Closed-walk bounds for the Γ-matrix Kitaev model on a bond-depleted simple cubic lattice, K = (1, 1, 1, 1)

Spins 3/2, each with five anticommuting Hermitian matrices Γ that square to 1, sit on an infinite simple cubic lattice with 1/3 of its bonds removed. Its 3D cell has three sites (A, B, C), and B(1,−1,0) is B shifted by (1,−1,0) cells. Each cell's six bonds form four symmetry classes:
class 1, K₁ = 1: A–B, A–B(1,−1,0) (making chains)
class 2, K₂ = 1: A–C, A–C(1,−1,0) (making chains)
class 3, K₃ = 1: B–C(0,0,1) (making dimers)
class 4, K₄ = 1: A–B(1,0,0) (making dimers)
A site uses a different Γ for each of its bonds in H = Σ K ΓᵢΓⱼ. Bound the ground-state energy per site, e, without assuming a flux sector.

Bounds are rounded outwards (lower ones down, upper ones up), and any percentage after “over” down. Gaps come from the printed bounds.

Kitaev's mapping turns H into free Majorana fermions with conserved bond signs uᵢⱼ = −uⱼᵢ = ±1. For the best signs, e = −⟨|ε|⟩/2, averaged over the eigenvalues ε of Mᵢⱼ = iKuᵢⱼ. Row sums show |ε| ≤ 5. The moments μₙ = ⟨εⁿ⟩ count closed walks, and odd loops cancel against their reverses. Let w₁, w₂, w₃, w₄ be the mean product of iu around these loops, from −1 (π flux) to 1:
w₁: A–B(1,−1,0)–A(1,−1,0)–C(1,−1,0), one square a cell
w₂: A–B–C(0,0,1)–A(0,0,1)–C(1,−1,1)–B(1,−1,0), one hexagon a cell
w₃: A–B(1,0,0)–A(1,0,0)–B(2,−1,0)–A(1,−1,0)–B(1,−1,0), one hexagon a cell
w₄: A–B(1,0,0)–A(1,0,0)–B(2,−1,0)–A(1,−1,0)–C(1,−1,0), one hexagon a cell
With ΣK² = 5 at A, 4 at B and 3 at C,
  μ₂ = 4
  μ₄ = 88/3 + (8/3)w₁
  μ₆ = 256 + 52w₁ + 4w₂ + 4w₃ + 4w₄
  μ₈ = 7304/3 + (2320/3)w₁ + 96w₂ + 112w₃ + (320/3)w₄ + 96v
where −1 ≤ v ≤ 1 averages the 17 further loops a cell that 8 steps can trace.

Cauchy–Schwarz gives e ≥ −√μ₂/2 ≥ −1.0000. An even polynomial that touches t = |ε| from above at 3/2 and 3 uses more:
  8019 + 6075t² − 432t⁴ + 16t⁶ − 13122t = (2t − 3)²(t − 3)²(99 + 36t + 4t²) ≥ 0.
Averaging gives 13122⟨|ε|⟩ ≤ 23743 − 320w₁ + 64w₂ + 64w₃ + 64w₄, which is at most 24255, at w₁ = −1, w₂ = 1, w₃ = 1 and w₄ = 1. So e ≥ −2695/2916 > −0.9243.

For a trial sector, take u = 1 along each bond as listed, but −1 on A–B, A(0,0,1)–C(0,0,1), A(0,0,2)–C(0,0,2) and A(0,0,2)–C(1,−1,2), repeated by (1,0,1), (1,−1,−1) and (0,2,0). Then w₁ = −1, w₂ = 1, w₃ = 0 and w₄ = 0, and this sector has μ₄ = 80/3 and μ₆ = 208. Hölder's inequality gives e ≤ −√(μ₂³/μ₄)/2 ≤ −0.7745, and polynomials under |ε| of degree 8, 12 and 32 give −0.8514, −0.8740 and −0.8928. An uncertified band sum is −0.8946.

Any even polynomial above |ε| on [0, 5] bounds e from below once every loop is given its worst flux. A linear program picks one of each degree, and Sturm's theorem checks it. An entry keeps the bound of an earlier polynomial, of the same or a lower degree, where that is higher. The last two columns describe the uncertified optimum, and like the gap they use the loop relations.
degree | loop types | e ≥ | with loop relations | relative gap to −0.8928 | touches at t | w₁, w₂, w₃, w₄
2 | 0 | −1.0000 | −1.0000 | 12% | 2.0 | –
4 | 1 | −0.9714 | −0.9714 | 8.8% | 1.9, 5.0 | −1
6 | 4 | −0.9222 | −0.9142 | 2.4% | 1.2, 2.8 | −1, 1, 1, −1
8 | 14 | −0.9206 | −0.9115 | 2.1% | 1.1, 2.8, 5.0 | −1, 1, 0, 0
10 | 56 | −0.9182 | −0.9019 | 1.0% | 0.9, 2.3, 3.1 | −0.95, 1, 0.02, 0.02
12 | 292 | −0.9182 | −0.9008 | 0.90% | 0.9, 2.1, 3.0, 5.0 | −1, 1, 0, 0
Loops of types 1 and 3 merge into one of type 4, whose sign is their product. That relation requires −w₁ + w₃ + w₄ ≤ 1. Without the relations, the optimum at degree 6 has w₁ = −1, w₃ = 1 and w₄ = 1, which makes the left side 3.

The best lower bound is the table's entry for degree 12 with loop relations, from a separate polynomial that isn't printed. So −0.9008 ≤ e ≤ −0.8928. At degree 12 with the loop relations, w₁ ≥ −0.25 would force e ≥ −0.8926, so over 62% of those squares have π flux; and w₂ ≤ −0.15 would force e ≥ −0.8927, so over 42% of those hexagons have zero flux. The 0.008 between the bounds is too wide for this energy argument to fix the sign of w₂ or w₃. Only w₁, w₂ and w₃ were tested in this way.